Effective mass along ∇x from the ground state's density, in a tetragonal lattice with space group P4₂/ncm

In the infinite continuum, H = −∇² + (∇²√ρ)/√ρ has ground state √ρ, where

ρ = 1 − 0.3 C₁ − 0.6 C₂
C₁ = sin x sin 2z + sin y sin 2z
C₂ = cos x cos y cos z

The coordinates are the phases of the reciprocal basis vectors, in which ∇² = ∂x² + ∂y² + 0.25∂z². For small k along ∇x the lowest band is φ|k|². Bound φ = m/m*, which is also a mean-field condensate's superfluid fraction at this density.

Bounds are rounded outwards (lower ones down, upper ones up). Percentages come from the printed numbers.

For periodic u, the state √ρ exp(iκ(x + u)) has energy κ²J, where J = ⟨ρ|∇(x + u)|²⟩ is a mean over the cell. The best u is exact to order κ², so φ = min J. Subdividing the cell proves 0.34 ≤ ρ ≤ 1.66, so φ ≥ 0.34. By Cauchy–Schwarz, any conserved current also gives a lower bound. A uniform one gives φ ≥ 1/⟨1/ρ⟩ ≥ 0.89, and straight streamlines (Leggett) the mean of each line's harmonic mean, φ ≥ 0.92. At fixed x, ρ averages to 1, so no u(x) improves on φ ≤ 1.

Any u has a residual r = ∇·ρ∇(x + u), and correcting it would lower J by exactly ⟨r (−∇·ρ∇)⁻¹ r⟩. Replacing ρ there by its extremes puts the minimum between J − R/0.34 and J − R/1.66, where R = ⟨r (−∇²)⁻¹ r⟩. These 15 waves are needed, with −∇²f = tf:

wave | t | mean square
f₁ = cos x sin 2z | 2 | 1/4
f₂ = sin x cos y cos z | 2.25 | 1/8
f₃ = cos y sin z | 1.25 | 1/4
f₄ = cos x sin y | 2 | 1/4
f₅ = cos y sin 3z | 3.25 | 1/4
f₆ = sin 2x | 4 | 1/2
f₇ = sin 2x cos 2z | 5 | 1/4
f₈ = cos 2x cos y sin z | 5.25 | 1/8
f₉ = sin x sin 2y sin z | 5.25 | 1/8
f₁₀ = cos x sin y cos 4z | 6 | 1/8
f₁₁ = cos 2x cos y sin 3z | 7.25 | 1/8
f₁₂ = sin x sin 2y sin 3z | 7.25 | 1/8
f₁₃ = sin 2x cos 2y | 8 | 1/4
f₁₄ = sin 2x cos 4z | 8 | 1/4
f₁₅ = sin 2x cos 2y cos 2z | 9 | 1/8

∇x·∇C₁ = f₁ and ∇x·∇C₂ = −f₂. So u = 0 has r = −0.3 f₁ + 0.6 f₂ and R = 0.3²×(1/4)/2 + 0.6²×(1/8)/2.25 ≈ 0.03125, giving 0.908 ≤ φ ≤ 0.982, which gains nothing from below. Next vary u in f₁ and f₂.

−∇·(C₁∇f₁) = (1/2) f₄ + (1/2) f₆ − (3/2) f₁₀ − f₁₄
−∇·(C₂∇f₁) = (1/8) f₃ + (3/8) f₅ + (5/8) f₈ + (7/8) f₁₁
−∇·(C₁∇f₂) = (3/16) f₃ + (7/16) f₅ − (11/16) f₈ + (11/16) f₉ − (15/16) f₁₁ + (15/16) f₁₂
−∇·(C₂∇f₂) = (1/4) f₆ + (5/16) f₇ + (1/2) f₁₃ + (9/16) f₁₅

With coefficients c₁ and c₂, J = 1 + 0.15 c₁ − 0.15 c₂ + 0.5 c₁² + 0.28125 c₂². Near its minimum, u = −0.15 f₁ + 0.27 f₂ has J ≈ 0.96875 and
r = −0.0075 f₂ + 0.0039375 f₃ − 0.0225 f₄ + 0.0016875 f₅ + 0.018 f₆ + 0.050625 f₇ − 0.1119375 f₈ + 0.0556875 f₉ + 0.0675 f₁₀ − 0.1546875 f₁₁ + 0.0759375 f₁₂ + 0.081 f₁₃ + 0.045 f₁₄ + 0.091125 f₁₅.
Then R ≈ 0.00160 (its largest parts being 26% from f₁₁, 19% from f₈ and 13% from f₁₃), so 0.9640 ≤ φ ≤ 0.9678. The best u has the symmetry of ∇x·∇ρ, and all such waves up to a cutoff give:

symmetrized waves in u | J ≤ | φ ≥ | φ ≤ | width/(1 − φ) | time
4 with t ≤ 2.25 | 0.9687 | 0.9642 | 0.9678 | 11% | 0.9 ms
9 with t ≤ 4.25 | 0.9687 | 0.9642 | 0.9678 | 11% | 0.7 ms
20 with t ≤ 7.25 | 0.9676 | 0.9660 | 0.9673 | 3.9% | 5 ms
45 with t ≤ 12.25 | 0.96702 | 0.96678 | 0.96697 | 0.57% | 1 ms
103 with t ≤ 21 | 0.966926 | 0.966904 | 0.966922 | 0.054% | 6 ms
228 with t ≤ 36.25 | 0.96691691 | 0.96691568 | 0.96691666 | 0.0030% | 8 ms

So 1.0342152 ≤ m*/m ≤ 1.0342164. Second order in ρ − 1 gives 1 − 0.03125, which is provably too high, by about 5.5% of 1 − φ. Along ∇z, φ lies in [0.9709, 0.9710], so that direction is lighter.

Changing the modulation gives:

ρ | second order | certified φ
1 − 0.15 C₁ − 0.3 C₂ | 0.9922 | [0.9920, 0.9921]
1 − 0.6 C₂ | 0.9800 | [0.9792, 0.9793]
1 − 0.3 C₁ | 0.9888 | [0.9884, 0.9885]